The transverse-field Ising model on a triangle between two hexagons, at Γ = 1.5

With Pauli matrices on 15 sites, H = C − Γ Σ Xᵢ and C = Σ J ZᵢZⱼ over 24 bonds:
J = 1 on the path 1–2–…–6, the path 7–8–…–12, 1–3, 1–5, 1–6, 2–13, 3–5, 4–14, 6–15, 7–9, 7–11, 7–12, 8–13, 9–11, 10–14, 12–15
Bound the lowest energy E₀.

Bounds are rounded outwards (lower ones down, upper ones up), and the values g(b) are rounded down before they are summed. Errors come from the printed bounds.

C is least, −12, in 86 configurations, such as {2,4,6,8,10,12} down, which frustrates 1–3, 1–5, 3–5, 7–9, 7–11, 9–11. So −12 − 15×1.5 = −34.5 ≤ E₀ ≤ −22.5, the energy with every X = 1. Give each site half of its bonds' energy, of size at most ½Σ|J|. Xᵢ anticommutes with that, so E₀ ≥ −3×√(1.5² + 1²) − 6×√(1.5² + 1.5²) − 6×√(1.5² + 2²) ≥ −33.137. That ignores frustration. Sharing out only 0.5C, and bounding the rest by C's minimum, E₀ ≥ −0.5×12 − 3×√(1.5² + 0.5²) − 6×√(1.5² + 0.75²) − 6×√(1.5² + 1²) ≥ −31.623.

No off-diagonal element is positive, so E₀ ≥ min Hψ/ψ over configurations, for any ψ > 0 (Barta). Take ψ = r^(C/2) with r = 0.775. If flipping site i raises C by 2bᵢ, then Hψ/ψ = Σ g(bᵢ) with g(b) = −b/2 − 1.5×0.775ᵇ, which is at least −2.542 at b = 4, −2.199 at 3, −1.901 at 2, −1.663 at 1, −1.5 at 0, −1.436 at −1, −1.498 at −2, −1.723 at −3, −2.158 at −4. The worst configuration at each value of C:
C | configurations | down spins of the worst | Hψ/ψ
−12 | 86 | {2,4,6,8,10,12} | 6g(3) + 3g(2) + 6g(0) ≥ −27.897
−10 | 504 | {1,3,4,6,7,10,13} | 2g(4) + 2g(3) + 2g(2) + 3g(1) + 5g(0) + g(−1) ≥ −27.209
−8 | 1458 | {1,2,3,4,6,8,10,12} | g(4) + 3g(3) + 3g(2) + 2g(1) + 3g(0) + g(−1) + 2g(−2) ≥ −27.1
−6 | 2872 | {2,4,6,8,10} | 5g(3) + 2g(2) + 5g(0) + 2g(−2) + g(−3) ≥ −27.016
−4 | 4344 | {1,3…7,9,10,12,13} | g(4) + 2g(3) + 3g(2) + 2g(1) + 2g(0) + 2g(−1) + 2g(−2) + g(−4) ≥ −26.995
−2 | 5304 | {1,3,4,6,10,13} | g(4) + 2g(3) + 2g(2) + 2g(1) + 3g(0) + g(−1) + 2g(−2) + g(−3) + g(−4) ≥ −26.881
0 | 5352 | {1…6,8,10,12} | 3g(3) + 3g(2) + 3g(0) + 3g(−1) + 3g(−4) ≥ −27.582
2 | 4536 | {1…7,9,10,12,13} | g(4) + g(3) + 2g(2) + 2g(1) + 3g(0) + 2g(−1) + g(−3) + 3g(−4) ≥ −27.438
4 | 3348 | {1,3,4,6,13} | g(4) + g(3) + g(2) + 2g(1) + 4g(0) + g(−1) + 2g(−3) + 3g(−4) ≥ −27.324
6 | 2216 | {2,4,6} | 3g(3) + 6g(0) + 3g(−3) + 3g(−4) ≥ −27.24
8 | 1308 | {1…10,12,13} | g(4) + 2g(2) + 2g(1) + 2g(−1) + 3g(−2) + 2g(−3) + 3g(−4) ≥ −26.956
10 | 744 | {1,4} | g(4) + g(3) + 3g(0) + 2g(−1) + 2g(−2) + 3g(−3) + 3g(−4) ≥ −26.752
12 | 408 | {1…12} | 3g(2) + 6g(−1) + 6g(−4) ≥ −27.267
14 | 168 | {4,13} | g(3) + g(2) + g(0) + 2g(−1) + 3g(−2) + 3g(−3) + 4g(−4) ≥ −26.767
16 | 72 | {1…13} | 2g(2) + 4g(−1) + g(−2) + 2g(−3) + 6g(−4) ≥ −27.438
18 | 40 | {2} | g(3) + g(0) + 4g(−2) + 5g(−3) + 4g(−4) ≥ −26.938
20 | 6 | {13} | g(2) + 2g(−1) + 2g(−2) + 4g(−3) + 6g(−4) ≥ −27.609
24 | 2 | {} | 3g(−2) + 6g(−3) + 6g(−4) ≥ −27.78
So Barta's bound is E₀ ≥ −27.897.

The eigenvector certifies −25.70354 ≤ E₀ ≤ −25.70353. It has mean X ≈ 0.88, and weight ≈ 0.065 on the 86 minima of C. Optimized Barta and Rayleigh bounds, with sizes counted after symmetry, and errors from that upper end relative to the 3.20353 that it gains below −22.5:
  log ψ ∝ C (1 parameter): −27.882 (68%) and −25.609 (3.0%)
  a weight per bond (3 parameters): −27.262 (49%) and −25.629 (2.3%)
  + ZᵢZⱼ at distance 2 (7 parameters, 0.1 s): −26.140 (14%) and −25.6960 (0.24%)
  + all ZᵢZⱼ (15 parameters, 0.1 s): −25.961 (8.0%) and −25.7017 (0.057%)
  + any function of each bᵢ (18 parameters, 0.2 s): −25.820 (3.6%) and −25.7030 (0.017%)
Minimizing ⟨H⟩ subject only to ⟨O†O⟩ ≥ 0 needs no enumeration. It gives −25.989 (8.9%; 48 moments) with O spanned by 1 and single Paulis, −25.989 (8.9%; 102 moments) with bond ZZ too and −25.717 (0.42%; 650 moments, 1 s) with all bond strings.

The two simple lower bounds at other fields, each retuned, with wC shared out among the sites and the rest bounded by C's minimum:
Γ | w | anticommutation ≥ | r | Barta ≥ | E₀ ≤
0.25 | 0.1 | −15.28 | 0.51 | −13.90 | −13.07
1 | 0.35 | −25.08 | 0.713 | −21.70 | −19.45
3 | 1 | −51.25 | 0.864 | −48.33 | −46.75
10 | 1 | −152.01 | 0.9529 | −151.16 | −150.57